Sums of squares for the gap of an isotropic spin-½ ladder with an exact ground state

On an infinite chain with the rung singlet |s⟩ and the rung triplets |+⟩, |0⟩, |−⟩, Ω has amplitudes ⋯A(s₁)A(s₂)⋯, where
A(s) = [[5,0], [0,5]]
A(+) = [[0,8], [0,0]]
A(0) = [[2,0], [0,−2]]
A(−) = [[0,0], [−1,0]]
In H = Σhᵢ, each h projects 2 adjacent sites on the kernel of their density matrix in Ω. Bound the bulk gap Δ.

All bounds are rounded outwards (lower ones down, upper ones up). The percentage width comes from the printed bounds, as does the percentage after “at least”, which is rounded down.

The entries of A(s₁)A(s₂) give the 2-site states that occur in Ω:
(1,1): 25|ss⟩ + 10|s0⟩ − 8|+−⟩ + 10|0s⟩ + 4|00⟩
(1,2): 40|s+⟩ + 40|+s⟩ − 16|+0⟩ + 16|0+⟩
(2,1): −5|s−⟩ + 2|0−⟩ − 5|−s⟩ − 2|−0⟩
(2,2): 25|ss⟩ − 10|s0⟩ − 10|0s⟩ + 4|00⟩ − 8|−+⟩
They span 4 of 16 dimensions. Products of length 1 span all 2×2 matrices and 2 sites have exactly 4 zero-energy states. So on any longer stretch those differ only by their end indices, and Ω is the infinite chain's only one. The range of h, split into the parts P that it does not mix, is the orthogonal complement, spanned by these orthogonal vectors (squared norms in brackets):
P₁: φ₁ = |++⟩ (1)
P₂: φ₂ = |−−⟩ (1)
P₃: φ₃ = |s0⟩ − |0s⟩ (2); φ₄ = |+−⟩ + 2|00⟩ + |−+⟩ (6); φ₅ = 2|s0⟩ + 5|+−⟩ + 2|0s⟩ − 5|−+⟩ (58); φ₆ = 12|ss⟩ + 25|+−⟩ − 25|00⟩ + 25|−+⟩ (2019)
P₄: φ₇ = |s+⟩ − |+s⟩ (2); φ₈ = |+0⟩ + |0+⟩ (2); φ₉ = 2|s+⟩ + 2|+s⟩ + 5|+0⟩ − 5|0+⟩ (58)
P₅: φ₁₀ = |s−⟩ − |−s⟩ (2); φ₁₁ = |0−⟩ + |−0⟩ (2); φ₁₂ = 2|s−⟩ + 5|0−⟩ + 2|−s⟩ − 5|−0⟩ (58)

The transfer map E(X) = ΣA(s)XA(s)ᵀ is [[29,64], [1,29]] on X₁₁,X₂₂ and 21 on X₁₂ (likewise transposed). From (x − 21)³(x − 37) = 0 its top eigenvalue is λ = 37, with left eigenvector L = diag(1, 8) and right R = diag(8, 1). The next in modulus is 21, so the correlation length is 1.77.

Upper bound. Superpose, with phases zˣ = e^(ikx), the states in which site x has B in place of A, where B(s) = 3e₂₁, B(+) = 2e₁₁ + 2e₂₂, B(0) = 0, B(−) = 0 in matrix units eᵢⱼ. A term of H feels only the copies with B under it, and each φ with N ≠ 0 contributes:
φ | N = ⟨φ|BA + zAB⟩ | tr(N†LNR)/‖φ‖²
φ₁ | (16+16z)e₁₂ | 512 + 512 cos k
φ₃ | (6+6z)e₂₁ | 2304 + 2304 cos k
φ₄ | (−2−2z)e₂₁ | 256/3 + (256/3) cos k
φ₅ | (2−2z)e₂₁ | 256/29 − (256/29) cos k
φ₆ | (130+130z)e₂₁ | 1071.4 + 1071.4 cos k
φ₇ | (−10−14z)e₁₁ + (14+10z)e₂₂ | 2368 + 2240 cos k
φ₈ | (4+4z)e₁₁ + (−4−4z)e₂₂ | 256 + 256 cos k
φ₉ | (40+48z)e₁₁ + (48+40z)e₂₂ | 31232/29 + (30720/29) cos k
The sum 7683 + 7519 cos k, over λ²tr(LR) = 21904, is the energy per site: 0.6940 at k = 0. Copies 0,1,2,3 sites apart overlap by 40/37, 0.844, 0.479, 0.272, and the Fourier sum of all overlaps is the squared norm per site, 369/74. So Δ ≤ 0.140. The single mode Σₓe^(ikx)(Oₓ − ⟨O⟩)Ω with O = |s⟩⟨+| and k = 0 gives 0.159. Optimizing B on 1, 2, 3, 4 sites (12, 48, 192, 768 parameters, 4 s) gives Δ ≤ 0.140, 0.138, 0.137, 0.136 at k = 0.

A short certificate, checked exactly, is M = 0.5{h₁,h₂} + 0.5{h₂,h₃} + {h₁,h₃} + ΣᵢΣ_P aᵢ(P) Pᵢ ≥ 0, where h = ΣP:
P | a₁, a₂, a₃ | 1 − Σa
P₁, P₂ | 0, 1, −0.04 | 0.04
P₃ | 0.2, 0.5, 0.26 | 0.04
P₄, P₅ | 0.25, 0.45, 0.26 | 0.04
The anticommutators have total weight 1 at each distance up to 2, as in H², and farther terms commute and have products ≥ 0. So the translates of M add up to at most H² − 0.04H, and Δ ≥ 0.04.

Lower bounds. Let εₘ be the least nonzero level of m consecutive terms with open ends. Terms more than 1 apart commute, so their products are ≥ 0, and ‖h‖ ≤ 1. Squaring the block and adding its translates, as Knabe did, then gives Δ ≥ (mεₘ − 1)/(m − 1). Gosset and Mozgunov's weights j(m + 1 − j) on the terms give (25/21)(ε₄ − 1/5) at m = 4. More flexibly, a semidefinite program makes Σᵢⱼhᵢhⱼ/(m − |i − j|) − γΣhᵢ/m + Y⊗1 − 1⊗Y ≥ 0 on the block, where Y acts on the excited states of m − 1 terms, within each class of strings that they connect. Over all translates Y cancels and only distant products are missing, so H² ≥ γH and Δ ≥ γ.
m | largest matrix | εₘ ≥ | Knabe | Gosset–Mozgunov | unknowns in Y | γ | seconds
2 | 20 | 0.5023 | 0.0046 | 0.0046 | 24 | 0.0715 | 0.05
3 | 70 | 0.3215 | none | 0.0298 | 425 | 0.0993 | 0.3
4 | 252 | 0.2412 | none | 0.0490 | 6312 | 0.115 | 58

What mattered at m = 3. Each version of that inequality is limited by a worst block state (uncertified), whose products at distance 0, 1, … add up to about the best γ, in units of its energy. With Y = 0 it has 25, 50, 25% of its energy on successive terms, whereas Y forces equal shares.
version | % of its energy in the leading parts of h | products by distance | γ
Y = 0 | P₃: 64, P₄: 18, P₅: 18, the rest: <1 | 1.000, −1.018, 0.002 | none
no products beyond distance 1 | P₃: 57, P₄: 21, P₅: 21, the rest: 1 | 1.0000, −0.9219 | 0.0780
full | P₃: 50, P₄: 24, P₅: 24, P₁: 1, the rest: 1 | 1.0000, −0.9084, 0.0077 | 0.0993
The best trial state puts 1.9, 1.9, 42.8, 26.7, 26.7% of its energy in P₁, P₂, P₃, P₄, P₅ (averaged over 3 degenerate ones).

So 0.115 ≤ Δ ≤ 0.136, a width of 15% of the upper bound. The level ε₄ exceeds Δ by at least 77%. A ring of 7 sites has gap 0.150 (uncertified), but these bounds are for the infinite chain.